Single positivity conditions for spinless fermions on an infinite chain of linked triangles

The c are fermion operators, and n = c†c. The number of particles is free. H is the sum of h over all shifts of the site numbers by multiples of 3. Enclose the ground-state energy per cell, e₀, for
  (a) h = −2n₁ − 2n₂ − 2n₃ + 3n₁n₂ + 3n₁n₃ + 3n₂n₃ + 3n₃n₄ − (c†₁c₂ + c†₁c₃ + c†₂c₃ + c†₃c₄ + h.c.)
  (b) h = −3n₁ − 3n₂ − 3n₃ + 3n₁n₂ + 4n₁n₃ + 4n₂n₃ + 3n₃n₄ − (c†₁c₂ + c†₁c₃ + c†₂c₃ + c†₃c₄ + h.c.)

Bounds are rounded outwards (lower ones down, upper ones up). Percentages come from the rounded numbers as printed.

(a) H is unchanged by complex conjugation and shifts. Average the ground state over the group that these generate, and write ≃ between operators that then have equal means. Then h ≃ −2n₁ − 2n₂ − 2n₃ − 2c†₁c₂ − 2c†₁c₃ − 2c†₂c₃ − 2c†₃c₄ + 3n₁n₂ + 3n₁n₃ + 3n₂n₃ + 3n₃n₄. The aim is to write this as a constant plus positive multiples of operators P with ⟨P⟩ ≥ 0. Below, |A|² is A†A. The standard conditions D, Q and G are A†A for A made of cc, c†c† and c†c, while T1 and T2 are A†A + AA† for ccc and c†cc.

With inequalities on single sites and bonds, the operators are
  P₁ = n₁n₂ (D)
  P₂ = (1 − n₁)(1 − n₂) = 1 − n₁ − n₂ + n₁n₂ (Q)
  P₃ = |n₁(1 − n₂) − c†₁c₂|² = n₁ + n₂ − 2n₁n₂ − (c†₁c₂ + h.c.) ≃ n₁ + n₂ − 2c†₁c₂ − 2n₁n₂
  P₄ = n₁n₃ (D)
  P₅ = (1 − n₁)(1 − n₃) = 1 − n₁ − n₃ + n₁n₃ (Q)
  P₆ = |n₁(1 − n₃) − c†₁c₃|² = n₁ + n₃ − 2n₁n₃ − (c†₁c₃ + h.c.) ≃ n₁ + n₃ − 2c†₁c₃ − 2n₁n₃
  P₇ = n₂n₃ (D)
  P₈ = (1 − n₂)(1 − n₃) = 1 − n₂ − n₃ + n₂n₃ (Q)
  P₉ = |n₂(1 − n₃) − c†₂c₃|² = n₂ + n₃ − 2n₂n₃ − (c†₂c₃ + h.c.) ≃ n₂ + n₃ − 2c†₂c₃ − 2n₂n₃
  P₁₀ = n₃n₄ (D)
  P₁₁ = |n₃(1 − n₄) − c†₃c₄|² = n₃ + n₄ − 2n₃n₄ − (c†₃c₄ + h.c.) ≃ n₁ + n₃ − 2c†₃c₄ − 2n₃n₄
Then h ≃ 3P₁ + 2P₂ + P₃ + 2P₄ + 3P₅ + P₆ + 3P₇ + 2P₈ + P₉ + 5P₁₀ + P₁₁ − 7, so e₀ ≥ −7.

Allowing triangles too, the new operators are
  P₁₂ = |n₁(1 − n₂) − 2c†₁c₂|² = n₁ + 4n₂ − 5n₁n₂ − (2c†₁c₂ + h.c.) ≃ n₁ + 4n₂ − 4c†₁c₂ − 5n₁n₂
  P₁₃ = |2n₂(1 − n₃) − c†₂c₃|² = 4n₂ + n₃ − 5n₂n₃ − (2c†₂c₃ + h.c.) ≃ 4n₂ + n₃ − 4c†₂c₃ − 5n₂n₃
  P₁₄ = |c†₁ + c†₂ + c†₃|² = 3 − n₁ − n₂ − n₃ − (c†₁c₂ + c†₁c₃ + c†₂c₃ + h.c.) ≃ 3 − n₁ − n₂ − n₃ − 2c†₁c₂ − 2c†₁c₃ − 2c†₂c₃
  P₁₅ = n₁n₂n₃ + (1 − n₁)(1 − n₂)(1 − n₃) = 1 − n₁ − n₂ − n₃ + n₁n₂ + n₁n₃ + n₂n₃ (T1)
Then 5h ≃ 5P₁ + 4P₄ + 2P₆ + 5P₇ + 25P₁₀ + 5P₁₁ + P₁₂ + P₁₃ + 3P₁₄ + 15P₁₅ − 24, so e₀ ≥ −24/5 = −4.8.

For an upper bound, take the state (unnormalized; a ket lists its sites' occupations, and its own creation operators stand in the order of those sites), repeated every three sites:
  3|100⟩ + 4|010⟩ + 3|001⟩ on sites 1, 2 and 3, with ⟨c†₁c₂⟩ = ⟨c†₂c₃⟩ = 6/17, ⟨c†₁c₃⟩ = ⟨n₃⟩ = ⟨n₁⟩ = 9/34, ⟨n₁n₂⟩ = ⟨n₁n₃⟩ = ⟨n₂n₃⟩ = 0, ⟨n₂⟩ = 8/17
The blocks are created one after another. Between two of them, hopping has mean 0, and densities are independent. This gives −4·(6/17) − 2·(9/34) = −33/17 from the hopping, 3·(9/34)·(9/34) = 243/1156 from the interaction and −4·(9/34) − 2·(8/17) = −2 from the site terms. So ⟨h⟩ = −4313/1156 ≤ −3.7309.

Hence −4.8 ≤ e₀ ≤ −3.7309, a gap of 55% of the energy that the trial state gains by hopping (1.941). A ring of 12 sites gives −3.865 (uncertified).

(b) Average as before. Then h ≃ −3n₁ − 3n₂ − 3n₃ − 2c†₁c₂ − 2c†₁c₃ − 2c†₂c₃ − 2c†₃c₄ + 3n₁n₂ + 4n₁n₃ + 4n₂n₃ + 3n₃n₄.

With inequalities on single sites and bonds, the operators are
  P₁ = n₁n₂ (D)
  P₂ = (1 − n₁)(1 − n₂) = 1 − n₁ − n₂ + n₁n₂ (Q)
  P₃ = |n₁(1 − n₂) − c†₁c₂|² = n₁ + n₂ − 2n₁n₂ − (c†₁c₂ + h.c.) ≃ n₁ + n₂ − 2c†₁c₂ − 2n₁n₂
  P₄ = n₁n₃ (D)
  P₅ = (1 − n₁)(1 − n₃) = 1 − n₁ − n₃ + n₁n₃ (Q)
  P₆ = |n₁(1 − n₃) − c†₁c₃|² = n₁ + n₃ − 2n₁n₃ − (c†₁c₃ + h.c.) ≃ n₁ + n₃ − 2c†₁c₃ − 2n₁n₃
  P₇ = n₂n₃ (D)
  P₈ = (1 − n₂)(1 − n₃) = 1 − n₂ − n₃ + n₂n₃ (Q)
  P₉ = |n₂(1 − n₃) − c†₂c₃|² = n₂ + n₃ − 2n₂n₃ − (c†₂c₃ + h.c.) ≃ n₂ + n₃ − 2c†₂c₃ − 2n₂n₃
  P₁₀ = n₃n₄ (D)
  P₁₁ = |n₃(1 − n₄) − c†₃c₄|² = n₃ + n₄ − 2n₃n₄ − (c†₃c₄ + h.c.) ≃ n₁ + n₃ − 2c†₃c₄ − 2n₃n₄
Then 2h ≃ 5P₁ + 5P₂ + 2P₃ + 5P₄ + 7P₅ + 2P₆ + 7P₇ + 5P₈ + 2P₉ + 10P₁₀ + 2P₁₁ − 17, so e₀ ≥ −17/2 = −8.5.

Allowing triangles too, the new operators are
  P₁₂ = |n₁(1 − n₂) − 2c†₁c₂|² = n₁ + 4n₂ − 5n₁n₂ − (2c†₁c₂ + h.c.) ≃ n₁ + 4n₂ − 4c†₁c₂ − 5n₁n₂
  P₁₃ = |2n₂(1 − n₃) − c†₂c₃|² = 4n₂ + n₃ − 5n₂n₃ − (2c†₂c₃ + h.c.) ≃ 4n₂ + n₃ − 4c†₂c₃ − 5n₂n₃
  P₁₄ = |c†₁ + c†₂ + c†₃|² = 3 − n₁ − n₂ − n₃ − (c†₁c₂ + c†₁c₃ + c†₂c₃ + h.c.) ≃ 3 − n₁ − n₂ − n₃ − 2c†₁c₂ − 2c†₁c₃ − 2c†₂c₃
  P₁₅ = n₁n₂n₃ + (1 − n₁)(1 − n₂)(1 − n₃) = 1 − n₁ − n₂ − n₃ + n₁n₂ + n₁n₃ + n₂n₃ (T1)
Then 5h ≃ 4P₄ + 2P₆ + 5P₇ + 25P₁₀ + 5P₁₁ + P₁₂ + P₁₃ + 3P₁₄ + 20P₁₅ − 29, so e₀ ≥ −29/5 = −5.8.

For an upper bound, take the state, repeated every three sites:
  3|100⟩ + 4|010⟩ + 3|001⟩ on sites 1, 2 and 3, with ⟨c†₁c₂⟩ = ⟨c†₂c₃⟩ = 6/17, ⟨c†₁c₃⟩ = ⟨n₃⟩ = ⟨n₁⟩ = 9/34, ⟨n₁n₂⟩ = ⟨n₁n₃⟩ = ⟨n₂n₃⟩ = 0, ⟨n₂⟩ = 8/17
This gives −4·(6/17) − 2·(9/34) = −33/17 from the hopping, 3·(9/34)·(9/34) = 243/1156 from the interaction and −6·(9/34) − 3·(8/17) = −3 from the site terms. So ⟨h⟩ = −5469/1156 ≤ −4.7309.

Hence −5.8 ≤ e₀ ≤ −4.7309, a gap of 55% of the energy that the trial state gains by hopping (1.941). A ring of 12 sites gives −4.856.